Two-electron density-matrix bounds for ClBF⁻ with B–F at 2.7 Å, (4e, 4o)

The model geometry is Cs, with these bond lengths in Å: B–F 1.35; B–Cl 2.05. Angle: Cl–B–F 101°. From there B–F is set to 2.7 Å, the pieces moving rigidly. H is the Coulomb Hamiltonian of 4 electrons in the 4 natural orbitals of a ¹A′ CASSCF/def2-SVP solution, with 14 inner orbitals (11 a′, 3 a″) kept full. This finite model is defined by its integrals in double precision, and its lower bounds say nothing about the continuum.

Orbitals (Cs labels; main atomic weights; outer means beyond the valence shells):
1 (a′): on F; F 2p 85%
2 (a′): on B; B 2s 81%, B 2p 16%
3 (a″): B 2pπ
4 (a′): partly outer

The determinant Φ with occupations |2200⟩ lies at −583.2595 hartree. E is H's lowest singlet eigenvalue, in millihartree (mEh) from there, and −E will be called the correlation energy. How closely does each positivity condition bound E, and what does it forbid?

Energy bounds are rounded outwards (lower ones down, upper ones up). The gaps and percentages that follow come from the printed numbers, and are rounded up where marked ≤ and down where marked ≥.

⟨H⟩ is linear in the one- and two-electron density matrices (the moments), so its minimum under conditions that every state obeys is a lower bound, here certified in interval arithmetic. The minimizing moments are called the optimum. With annihilators a, occupations n = a†a and their total N, ⟨B†B⟩ ≥ 0 for any linear combination B of monomials aa (D), a†a† (Q) or a†a (G). For aaa (T1) or a†aa (T2), the three-electron terms cancel in ⟨B†B + BB†⟩ ≥ 0. The moments are spin-invariant, and obey the sum rules ⟨X(N − 4)⟩ = ⟨XS_z⟩ = 0 for X = 1 or a†a. So the 4 electrons form 3 singlet and 3 triplet pairs, as do the 4 holes. The 53 distinct moments fill blocks of these sizes.
operators | A′ | A″
D, Q, spin 0 | 7 | 3
D, Q, spin 1 | 3 | 3
G, spin 0 | 10 | 6
G, spin 1 | 10 | 6
T1, spin 1/2 | 11 | 9
T1, spin 3/2 | 1 | 3
T2, spin 1/2 | 36 | 28
T2, spin 3/2 | 12 | 12

H couples Φ by V = 101 mEh to a function with occupations |2020⟩ that lies Δ = 430 above it, so those two alone reach about Δ/2 − √(V² + Δ²/4) = −23. Full CI (12 ¹A′ functions) gives a state Ψ with the leading weights |2200⟩ 0.939, |2020⟩ 0.046, |0202⟩ 0.013, |0022⟩ 0.00063, |1102⟩ 0.00059, |2002⟩ 0.00027 and occupations 1.972, 1.905, 0.094, 0.029. Ψ proves E ≤ −44.9417 and is numerically exact, so a lower bound's gap to that is its own slack. Among cheaper upper bounds, CISD (9 functions) gives −43.63 and CISDT (11 functions) gives −43.71.

In the ladder, Pauli caps each spin orbital at one electron. An eigenvalue is the least value of a condition's mean square over B with coefficients of norm 1, and the last column has those below −10⁻⁵ of the next two conditions, at each optimum.
conditions | E ≥ | gap | gap over −E | seconds | eigenvalues
D | −1007 | 962.0583 | 2141% | 0.01 | Q −1.0, G −2.0
D+Pauli | −1007 | 962.0583 | 2141% | 0.01 | Q −1.0, G −2.0
DQ | −50.82 | 5.8783 | 13% | 0.01 | G −0.015, T1 −0.019
DG | −47.88 | 2.9383 | 6.5% | 0.01 | Q −0.025, T1 −0.028
DQG | −45.302 | 0.3603 | 0.80% | 0.02 | T1 −0.00089, T2 −0.0015
DQG+T1 | −44.9578 | 0.0161 | 0.036% | 0.02 | T2 −0.00014
DQG+T2 | −44.9418 | 0.0001 | ≤ 0.00023% | 0.04 | –
DQG+T1+T2 | −44.9418 | 0.0001 | ≤ 0.00023% | 0.05 | –

The D+Pauli optimum violates Q, for example on orbital 2 [on B]. For B = a†₂↑a†₂↓, B†B = (1−n₂↑)(1−n₂↓) = 1 − n₂↑ − n₂↓ + n₂↑n₂↓ has the mean 0.047 in Ψ, but −0.919 in that optimum. In all, Q closes 99.4% of the D+Pauli gap. Imposing this inequality alone gives E ≥ −811, or 20% of the gain from Q.

The DQ optimum violates G, for example on orbital 4 [partly outer]. For B = a†₄↑a₄↓, B†B = (1−n₄↑)n₄↓ = n₄↓ − n₄↑n₄↓ has the rounded mean 0.000 in Ψ, but −0.008 in that optimum. In all, G closes 94% of the DQ gap. Imposing this inequality alone gives E ≥ −46.497, or 78% of the gain from G.

The DG optimum violates Q, for example on orbitals 2 [on B] and 3 [B 2pπ]. Take B₁ = a†₃↑a†₃↓ and B₂ = a†₂↑a†₂↓.
rounded mean of | Ψ | DG
B₁†B₁ = (1−n₃↑)(1−n₃↓) = 1 − n₃↑ − n₃↓ + n₃↑n₃↓ | 0.953 | 0.898
B₂†B₂ = (1−n₂↑)(1−n₂↓) = 1 − n₂↑ − n₂↓ + n₂↑n₂↓ | 0.047 | 0.037
B₁†B₂ = a₃↓a₃↑a†₂↑a†₂↓ = a†₂↑a†₂↓a₃↓a₃↑ | −0.211 | −0.213
In the last column the cross term's size exceeds the Cauchy–Schwarz limit √(0.898×0.037) = 0.182. For B = B₁ + 4B₂, ⟨B†B⟩ = 0.898 + 16×0.037 − 8×0.213 = −0.214, against 0.017 in Ψ. In all, Q closes 88% of the DG gap. Imposing this 2×2 block alone gives E ≥ −47.28, or 23% of the gain from Q. All of Q on these 2 orbitals gives E ≥ −47.01, or 34% of that gain.

The DQG optimum violates T1, for example on orbitals 2 [on B], 3 [B 2pπ] and 4 [partly outer]. Take B₁ = a₄↓a₄↑a₃↑ and B₂ = a₃↑a₂↓a₂↑ (braces are anticommutators).
rounded mean of | Ψ | DQG
{B₁†, B₁} = n₃↑n₄↑n₄↓ + (1−n₃↑)(1−n₄↑)(1−n₄↓) = 1 − n₃↑ − n₄↑ − n₄↓ + n₃↑n₄↑ + n₃↑n₄↓ + n₄↑n₄↓ | 0.9398 | 0.9390
{B₂†, B₂} = n₂↑n₂↓n₃↑ + (1−n₂↑)(1−n₂↓)(1−n₃↑) | 0.0003 | 0.0001
{B₁†, B₂} = [n₃↑ + (1−n₃↑)]a†₄↑a†₄↓a₂↓a₂↑ = a†₄↑a†₄↓a₂↓a₂↑ | −0.0159 | −0.0240
In the last column the cross term's size exceeds the Cauchy–Schwarz limit √(0.9390×0.0001) = 0.0097. For B = B₁ + 25B₂, ⟨B†B + BB†⟩ = 0.9390 + 625×0.0001 − 50×0.0240 = −0.1985, against 0.3323 in Ψ. In all, T1 closes 96% of the DQG gap. Imposing this 2×2 block alone gives E ≥ −45.212, or 26% of the gain from T1. All of T1 on these 3 orbitals gives E ≥ −45.146, or 45% of that gain.

T2 closes 99.97% of the DQG gap. Its eigenvalue −0.0015 at that optimum belongs to B = 0.56 a†₂↓a₄↓a₁↑ + 0.28 n₂↓a₄↑ + 0.28 a†₂↑a₄↑a₁↑ − 0.28 a†₂↓a₄↑a₁↓ − 0.28 n₄↑a₁↑ + …

T2 closes 99.4% of the DQG+T1 gap. Its eigenvalue −0.00014 at that optimum belongs to B = 0.43 n₄↓a₁↑ + 0.40 n₄↑a₁↑ − 0.33 n₃↑a₂↑ − 0.33 n₃↓a₂↑ + 0.26 n₂↓a₂↑ + …

The optima's moments, here and above, are uncertified. In this selection, n with no arrow counts both spins.
rounded mean of | Ψ | DQG+T1+T2 | DQG+T1 | DQG | DQ
n₁ | 1.972 | 1.972 | 1.972 | 1.971 | 1.969
n₂ | 1.905 | 1.905 | 1.905 | 1.903 | 1.916
n₃ | 0.094 | 0.094 | 0.094 | 0.096 | 0.084
n₄ | 0.029 | 0.029 | 0.029 | 0.029 | 0.031
a†₃↑a†₃↓a₂↓a₂↑ | −0.211 | −0.211 | −0.211 | −0.212 | −0.213
a†₄↑a†₄↓a₁↓a₁↑ | −0.115 | −0.115 | −0.115 | −0.116 | −0.142
a†₄↑a†₄↓a₂↓a₂↑ | −0.016 | −0.016 | −0.016 | −0.024 | −0.040

So −44.9418 ≤ E ≤ −44.9417. CISD provably holds at least 43.63/45.302 ≥ 96.3% of the correlation energy by DQG, and 43.63/44.9418 ≥ 97.0% by DQG+T1+T2.